Critical couplings of the tail 1/r⁵ with interior r², from Birman–Schwinger traces

In the continuum in three dimensions, H = −∇² − g v(r) (ħ = 1, mass ½), with v(r) = r² for r < 1 and v(r) = 1/r⁵ beyond. Bound states with ℓ = 0 appear at couplings g₁ < g₂ < …. Bound the first two from the sums Tₙ = Σⱼ gⱼ⁻ⁿ, then repeat for ℓ = 1 and for ℓ = 2.

Bounds are rounded outwards (lower ones down, upper ones up). Percentages come from the printed numbers.

At zero energy and r < 1 the radial function is f, with f″ + 2f′/r = −g v f and f(0) = 1, and for r > 1 the decaying radial function is h/r, with h″ = −g v h and h(∞) = 1. They match when the Jost function D(g) = f h + (f′h − f h′), at r = 1, vanishes. In f = Σ(−g)ⁿfₙ and h = Σ(−g)ⁿhₙ, each order multiplies by v and then turns r^p into r^(p+2)/((p + 2)(p + 3)) inside, and r^(−p) into r^(2−p)/((p − 2)(p − 1)) outside. With D = Σ(−g)ⁿdₙ:

f₁ = r⁴/20 and h₁ = 1/(12r³), so at r = 1, f₁ = 1/20, f₁′ = 1/5, h₁′ = −1/4
d₁ = 1/4 + 1/3 = 7/12 ≈ 0.5833333
f₂ = r⁸/1440 and h₂ = 1/(504r⁶), so at r = 1, f₂ = 1/1440, f₂′ = 1/180, h₂′ = −1/84
d₂ = 1/160 + 1/30 + 1/72 = 77/1440 ≈ 0.05347222
f₃ = r¹²/224640 and h₃ = 1/(45360r⁹), so at r = 1, f₃ = 1/224640, f₃′ = 1/18720, h₃′ = −1/5040
d₃ = 1/17280 + 1/1440 + 11/10080 + 1/4536 = 107/51840 ≈ 0.002064043
d₄ = 7141/161740800

Decimals are shown rounded, and later steps use unrounded values. D is the determinant Π(1 − g/gⱼ) of a positive kernel, so T₁ = d₁, T₂ = d₁T₁ − 2d₂, and so on by Newton's identities:

T₂ = 49/144 − 77/720 = 7/30 ≈ 0.2333333
T₃ = 49/360 − 539/17280 + 107/17280 = 1/9 ≈ 0.1111111
T₄ = 7/108 − 539/43200 + 749/622080 − 7141/40435200 = 111/2080 ≈ 0.05336538

Positivity means Tₙ^(−1/n) < g₁ < Tₙ₋₁/Tₙ. By Bonferroni's inequalities, the first zero of D cut off at order n is a lower bound for odd n and an upper one for even n. A validated node count gives 2.0806169 < g₁ < 2.0806170, and brackets give each printed bound's relative error, from the middle of that interval.

n | Tₙ^(−1/n) | Tₙ₋₁/Tₙ | zero at order n
1 | 1.71 (18%) | none | 1.71 (18%)
2 | 2.070 (0.51%) | 2.50 (20%) | 2.131 (2.4%)
3 | 2.08008 (0.026%) | 2.100 (0.93%) | 2.0785 (0.10%)
4 | 2.080583 (0.0016%) | 2.0821 (0.071%) | 2.080677 (0.0029%)

Four traces also define a 2×2 Ritz problem, (T₁ − gT₂)(T₃ − gT₄) = (T₂ − gT₃)², or g² − (17535/358)g + 17472/179 = 0. Its roots G₁ ≈ 2.08125 and G₂ ≈ 46.899 give g₁ ≤ 2.08125, 2.3 times closer than T₃/T₄, and g₂ ≤ 46.9. Taking G₂⁻⁴ ≈ 2.07×10⁻⁷ out of T₄ gives g₁ ≥ 2.080585, barely above 2.080583. Taking G₁⁻² ≈ 0.23086 out of T₂ gives g₂ ≥ 20.1, which is 14% below the node count's g₂ ≈ 23.396.

For ℓ = 1, the divisors are (p + 2)(p + 5) and (p − 2)(p + 1), and D = f h + (f′h − f h′)/3:
f₁ = r⁴/28 and h₁ = 1/(18r³), so at r = 1, f₁ = 1/28, f₁′ = 1/7, h₁′ = −1/6
d₁ = 1/12 + 1/9 = 7/36 ≈ 0.1944444
f₂ = r⁸/2464 and h₂ = 1/(972r⁶), so at r = 1, f₂ = 1/2464, f₂′ = 1/308, h₂′ = −1/162
d₂ = 1/672 + 5/756 + 1/324 = 29/2592 ≈ 0.01118827
f₃ = r¹²/443520 and h₃ = 1/(104976r⁹), so at r = 1, f₃ = 1/443520, f₃′ = 1/36960, h₃′ = −1/11664
d₃ = 1/88704 + 1/9504 + 13/81648 + 1/26244 = 2899/9237888 ≈ 0.0003138163
d₄ = 34877/6651279360
T₂ = 49/1296 − 29/1296 = 5/324 ≈ 0.01543210
T₃ = 35/11664 − 203/93312 + 2899/3079296 = 85/48114 ≈ 0.001766638
T₄ = 595/1732104 − 145/839808 + 20293/332563968 − 34877/1662819840 = 3653/17321040 ≈ 0.0002108996
Then g² − (2545587/24745)g + 3902580/4949 = 0, so 8.2982 ≤ g₁ ≤ 8.342 and, from T₂, 30.6 ≤ g₂ ≤ 94.6.

For ℓ = 2, the divisors are (p + 2)(p + 7) and (p − 2)(p + 3), and D = f h + (f′h − f h′)/5:
f₁ = r⁴/36 and h₁ = 1/(24r³), so at r = 1, f₁ = 1/36, f₁′ = 1/9, h₁′ = −1/8
d₁ = 1/20 + 1/15 = 7/60 ≈ 0.1166667
f₂ = r⁸/3744 and h₂ = 1/(1584r⁶), so at r = 1, f₂ = 1/3744, f₂′ = 1/468, h₂′ = −1/264
d₂ = 1/1440 + 1/360 + 1/720 = 7/1440 ≈ 0.004861111
f₃ = r¹²/763776 and h₃ = 1/(199584r⁹), so at r = 1, f₃ = 1/763776, f₃′ = 1/63648, h₃′ = −1/22176
d₃ = 1/224640 + 1/28080 + 1/19008 + 1/71280 = 791/7413120 ≈ 0.0001067027
d₄ = 8831/6049105920
T₂ = 49/3600 − 7/720 = 7/1800 ≈ 0.003888889
T₃ = 49/108000 − 49/86400 + 791/2471040 = 133/643500 ≈ 0.0002066822
T₄ = 931/38610000 − 49/2592000 + 5537/444787200 − 8831/1512276480 ≈ 0.00001181771
Then g² − (13322166/75077)g + 2774.326 = 0, so 17.056 ≤ g₁ ≤ 17.33 and, from T₂, 42.3 ≤ g₂ ≤ 161.

In these two cases node counts give g₁ ≈ 8.3027 and 17.092, and g₂ ≈ 39.044 and 57.495, so g₂/g₁ goes from 11.2 to 4.70 and 3.36. Bargmann's 1/T₁ now falls short of g₁ by 38% and 50%, and T₂^(−1/2) by 3.0% and 6.2%. Since 17.33 < 20.1, the first ℓ = 2 level binds before the second ℓ = 0 level.